An angle-dependent inverse-square term in two dimensions

(a) In polar coordinates in two dimensions, let K = −∇² − 4/r + V(θ)/r² with V = 2 + (1/20) cos 2θ − (1/20) cos 3θ (ħ²/2m = 1). Decide whether K is bounded below, and if so enclose its lowest energy E₀.
(b) As in (a), with V = 2 + (1/20) cos 2θ − (1/10) cos 3θ.
(c) As in (a), with V = 2 + (1/20) cos 2θ − (1/2) cos 3θ.

Bounds are rounded outwards (lower ones down, upper ones up). Gaps and percentages come from the rounded numbers as printed.

(a) Let Λ be the lowest level of the angular operator H = −d²/dθ² + V. The radial problem has Λ/r², so by Hardy's inequality K is bounded below if Λ > 0, and not if Λ < 0. The ground state of H has no node, so work among states even in θ. With c = cos θ ∈ [−1, 1], V = −c³/5 + c²/10 + 3c/20 + 39/20.

For real W(θ), integrating ‖ψ′ + Wψ‖² by parts gives H = A†A + U, with A = d/dθ + W and U = V + W′ − W². As A†A ≥ 0, Λ ≥ inf U, and a number lies under U if the difference can be written with no negative term. With W = (kc² + bc + a) sin θ, U = k²c⁶ + 2bkc⁵ + (2ak + b² − k²)c⁴ + (2ab − 2bk + 3k − 1/5)c³ + (a² − 2ak − b² + 2b + 1/10)c² + (−2ab + a − 2k + 3/20)c − a² − b + 39/20, and inf U is largest near a = −0.0175, b = −0.0499 and k = 0.0665. For W = (c²/15 − c/20 − 1/60) sin θ,
  W′ = c³/5 − c²/10 − 3c/20 + 1/20 and W² = −c⁶/225 + c⁵/150 + c⁴/240 − c³/120 + c/600 + 1/3600
  U = c⁶/225 − c⁵/150 − c⁴/240 + c³/120 − c/600 + 7199/3600
  U − 999/500 = (c + 4/5)²[(1/225)(c² − 31c/20 + 1/2)² + (1 − c)(c/11250 + 23/225000) + 47/225000] + (297c/625000 + 203/250000) ≥ 0
so Λ ≥ 999/500 = 1.998.

Take ψ = 1 − c²/30, so that ψ′ = (c/15) sin θ. Averaging over the normalized measure, ⟨cⁿ⁺²⟩/⟨cⁿ⟩ = (n + 1)/(n + 2) and odd moments vanish, so ⟨c²⟩ = 1/2, ⟨c⁴⟩ = 3/8 and ⟨c⁶⟩ = 5/16. Then
  norm = ⟨c⁴/900 − c²/15 + 1⟩ = 1/2400 − 1/30 + 1 = 2321/2400
  kinetic = ⟨−c⁴/225 + c²/225⟩ = −1/600 + 1/450 = 1/1800
  potential = ⟨−c⁷/4500 + c⁶/9000 + 27c⁵/2000 − 9c⁴/2000 − 21c³/100 − 3c²/100 + 3c/20 + 39/20⟩ = 1/28800 − 27/16000 − 3/200 + 39/20 = 139201/72000
and Λ ≤ (1/1800 + 139201/72000)/(2321/2400) < 1.999728.

So K is bounded below. Its Friedrichs extension has E₀ = −16/(1 + 2√Λ)², which increases with Λ: E₀ ≥ −16/(1 + 2√(999/500))² > −1.092447 and E₀ ≤ −16/(1 + 2√(139241/69630))² < −1.091749.

So −1.092447 ≤ E₀ ≤ −1.091749, a gap of 0.064% of the binding energy. Numerically (uncertified) E₀ ≈ −1.0918215. On the same scale the lower bound misses it by 0.057%, and the upper by 0.0066%.

(b) With c = cos θ ∈ [−1, 1], V = −2c³/5 + c²/10 + 3c/10 + 39/20.

With W = (bc² + ac) sin θ, U = b²c⁶ + 2abc⁵ + (a² − b²)c⁴ + (−2ab + 3b − 2/5)c³ + (−a² + 2a + 1/10)c² + (3/10 − 2b)c + 39/20 − a, and inf U is largest near a = −0.0265 and b = 0.145. For W = (7c²/48 − c/40) sin θ,
  W′ = 7c³/16 − c²/20 − 7c/24 + 1/40 and W² = −49c⁶/2304 + 7c⁵/960 + 1189c⁴/57600 − 7c³/960 + c²/1600
  U = 49c⁶/2304 − 7c⁵/960 − 1189c⁴/57600 + 43c³/960 + 79c²/1600 + c/120 + 79/40
  U − 197/100 = (1/288)(c + 6/5)² + c²(c + 9/10)²[(49/2304)(c − 15/14)² + 91/4608] + c²(17c/7680 + 9337/921600) ≥ 0
so Λ ≥ 197/100 = 1.97.

Take ψ = 1 + c/30, so that ψ′ = −(1/30) sin θ. Averaging over the normalized measure, ⟨cⁿ⁺²⟩/⟨cⁿ⟩ = (n + 1)/(n + 2) and odd moments vanish, so ⟨c²⟩ = 1/2 and ⟨c⁴⟩ = 3/8. Then
  norm = ⟨c²/900 + c/15 + 1⟩ = 1/1800 + 1 = 1801/1800
  kinetic = ⟨−c²/900 + 1/900⟩ = −1/1800 + 1/900 = 1/1800
  potential = ⟨−c⁵/2250 − 239c⁴/9000 − 393c³/1000 + 733c²/6000 + 43c/100 + 39/20⟩ = −239/24000 + 733/12000 + 39/20 = 16009/8000
and Λ ≤ (1/1800 + 16009/8000)/(1801/1800) < 2.0006.

So K is bounded below. Its Friedrichs extension has E₀ = −16/(1 + 2√Λ)², which increases with Λ: E₀ ≥ −16/(1 + 2√(197/100))² > −1.1039 and E₀ ≤ −16/(1 + 2√(144121/72040))² < −1.0914.

So −1.1039 ≤ E₀ ≤ −1.0914, a gap of 1.1% of the binding energy. Numerically (uncertified) E₀ ≈ −1.09199. On the same scale the lower bound misses it by 1.1%, and the upper by 0.054%.

(c) With c = cos θ ∈ [−1, 1], V = −2c³ + c²/10 + 3c/2 + 39/20.

With W = (bc² + a) sin θ, U = b²c⁶ + (2ab − b²)c⁴ + (3b − 2)c³ + (a² − 2ab + 1/10)c² + (a − 2b + 3/2)c + 39/20 − a², and inf U is largest near a = −0.116 and b = 0.686. For W = (2c²/3 − 1/8) sin θ,
  W′ = 2c³ − 35c/24 and W² = −4c⁶/9 + 11c⁴/18 − 35c²/192 + 1/64
  U = 4c⁶/9 − 11c⁴/18 + 271c²/960 + c/24 + 619/320
  U − 77/40 = (5/108)(c + 9/20)² + c²(c + 5/6)²[(4/9)(c − 5/6)² + 1/162] + c²(1351/77760 − 5c/486) ≥ 0
so Λ ≥ 77/40 = 1.925.

Take ψ = 1 + c/8, so that ψ′ = −(1/8) sin θ. Averaging over the normalized measure, ⟨cⁿ⁺²⟩/⟨cⁿ⟩ = (n + 1)/(n + 2) and odd moments vanish, so ⟨c²⟩ = 1/2 and ⟨c⁴⟩ = 3/8. Then
  norm = ⟨c²/64 + c/4 + 1⟩ = 1/128 + 1 = 129/128
  kinetic = ⟨−c²/64 + 1/64⟩ = −1/128 + 1/64 = 1/128
  potential = ⟨−c⁵/32 − 319c⁴/640 − 1249c³/640 + 647c²/1280 + 159c/80 + 39/20⟩ = −957/5120 + 647/2560 + 39/20 = 10321/5120
and Λ ≤ (1/128 + 10321/5120)/(129/128) = 10361/5160 < 2.008.

So K is bounded below. Its Friedrichs extension has E₀ = −16/(1 + 2√Λ)², which increases with Λ: E₀ ≥ −16/(1 + 2√(77/40))² > −1.123 and E₀ ≤ −16/(1 + 2√(10361/5160))² < −1.088.

So −1.123 ≤ E₀ ≤ −1.088, a gap of 3.2% of the binding energy. Numerically (uncertified) E₀ ≈ −1.0974. On the same scale the lower bound misses it by 2.3%, and the upper by 0.86%.